Freezing one spin at a time: a lower bound for a 12-site piece of the square lattice in the attractive Hubbard model

The sites, with one orbital each, lie on a square grid:

 1   2   3   4
 5   6   7   8
 9  10  11  12

The 17 nearest-neighbour bonds are 1–2–3–4, 5–6–7–8, 9–10–11–12, 1–5, 2–6, 3–7, 4–8, 5–9, 6–10, 7–11 and 8–12. The Hamiltonian is H = −Σ tᵢⱼhᵢⱼ + U Σ nᵢ↑nᵢ↓, where hᵢⱼ = Σσ (c†ᵢσ cⱼσ + h.c.) hops along a bond. The hopping tᵢⱼ is 0.5 on 2–3 and 10–11, and 1 on the other bonds, with U = −4.

We bound E₀, the lowest energy of this finite lattice model with 10 electrons, from below using only 12×12 matrices.

Bounds are rounded outwards (lower ones down, upper ones up), unless marked “about”. Gaps and percentages come from the printed numbers.

The one-electron levels are ±2.870, ±2.112, ±1.281, ±0.781, ±0.742 and 0 (twice), so 10 free electrons close a shell below a gap of 0.742. Minimizing the one-body part and the interaction separately gives about −35.57. From above, the best determinant found gives −25.886 and a Lanczos vector of spin 0 over 627,264 determinants gives E₀ ≤ −27.400, a correlation energy of 1.514.

Every multiplet has a state with five electrons of each spin. Write H = H↑ + H↓, where H↑ has the up spins' one-body terms and half of the interaction. The down electrons don't move in H↑ (a Falicov–Kimball model), so its minimum is found by freezing them on five sites, lowering those by 2, and filling the lowest five levels. H↓ has the same minimum. There are 792 patterns, in 208 symmetry classes, and all were bounded in interval arithmetic in <0.01 s. These are the lowest eight and the highest two. A bond is cut if just one of its ends holds a frozen electron.

frozen on | equivalent patterns | bonds cut | moving electrons there | energy ≥
{1, 4, 6, 9, 12} | 2 | 12 | 3.87 | −14.1379
{1, 4, 6, 9, 11} | 4 | 13 | 3.90 | −14.1349
{1, 3, 6, 8, 9} | 4 | 14 | 3.98 | −14.0993
{2, 4, 5, 7, 10} | 4 | 15 | 4.04 | −14.0670
{1, 3, 6, 9, 11} | 2 | 14 | 3.93 | −14.0484
{1, 3, 8, 9, 11} | 2 | 13 | 3.89 | −13.9969
{2, 3, 8, 9, 11} | 4 | 12 | 3.90 | −13.9868
{2, 3, 5, 8, 10} | 4 | 13 | 3.98 | −13.9580
{1, 2, 6, 9, 10} | 2 | 6 | 3.35 | −13.1127
{1, 2, 5, 9, 10} | 2 | 5 | 3.39 | −13.0993

With {1, 4, 6, 9, 12} frozen, the filled levels are −3.843, −3.177, −2.500, −2.351 and −2.268, and the next is −0.732. Before rounding, the filled levels add up to the table's first energy, so E₀ ≥ 2×(−14.1379) = −28.2758. That closes 89% of the distance from −35.57 to the upper bound and leaves 58% of the correlation energy.

Nothing yet makes the frozen and the moving electrons share one density, as the two spins do at Sᶻ = 0 in any multiplet. Adding Σ wᵢ(nᵢ↑ − nᵢ↓) to H↑ and subtracting it from H↓ leaves H unchanged, and keeps the halves mirror images. A moving electron now pays wᵢ and a frozen one −wᵢ. The table gives mean densities per spin and site for the pattern above, each rounded on its own, and tuned values of w, with w₁ = 0.

equivalent sites | frozen | moving | trial state | w
1, 4, 9, 12 | 1 | 0.79 | 0.51 | 0
2, 3, 10, 11 | 0 | 0.15 | 0.35 | 0.14
5, 8 | 0 | 0.18 | 0.33 | 0.09
6, 7 | 1/2 | 0.45 | 0.44 | −0.03

lowest patterns now | bonds cut | filled levels' sum ≥ | Σw over the pattern | energy ≥
{1, 4, 6, 9, 11} | 13 | −13.9725 | 0.11 | −14.0825
{1, 3, 6, 8, 9} | 14 | −13.8811 | 0.2 | −14.0811
{2, 4, 5, 7, 10} | 15 | −13.7400 | 0.34 | −14.0800
{2, 3, 5, 8, 10} | 13 | −13.4793 | 0.6 | −14.0793
{2, 3, 8, 9, 11} | 12 | −13.5661 | 0.51 | −14.0761
{1, 3, 6, 9, 11} | 14 | −13.8112 | 0.25 | −14.0612

So E₀ ≥ 2×(−14.0825) = −28.1650, and the gap shrinks by 13%, to 51% of the correlation energy. For other U and electron numbers N the same steps give:

U | N | a lowest pattern at w = 0 | bonds cut | E₀ ≥ | with tuned w | E₀ ≤ (determinant)
0.5 | 10 | {2, 3, 5, 8, 10} | 13 | −14.665 | −14.595 | −14.522
2 | 10 | {2, 3, 5, 8, 10} | 13 | −12.548 | −12.342 | −11.382
4 | 10 | {2, 3, 5, 10, 11} | 11 | −10.680 | −10.486 | −8.152
8 | 10 | {1, 3, 4, 9, 10} | 8 | −9.115 | −8.793 | −5.718
16 | 10 | {1, 3, 4, 9, 10} | 8 | −8.281 | −7.770 | −4.982
−4 | 4 | {5, 7} | 7 | −13.389 | −12.990 | −11.809
−4 | 6 | {2, 7, 9} | 9 | −18.390 | −18.353 | −16.485
−4 | 8 | {2, 4, 7, 9} | 11 | −23.375 | −23.339 | −21.205
−4 | 12 | {1, 3, 6, 8, 9, 11} | 17 | −33.031 | −33.031 | −30.600
−4 | 14 | {2, 3, 5, 6, 8, 10, 11} | 12 | −36.276 | −36.165 | −33.886
−4 | 16 | {2, 3, 4, 5, 6, 8, 9, 11} | 11 | −39.375 | −39.339 | −37.205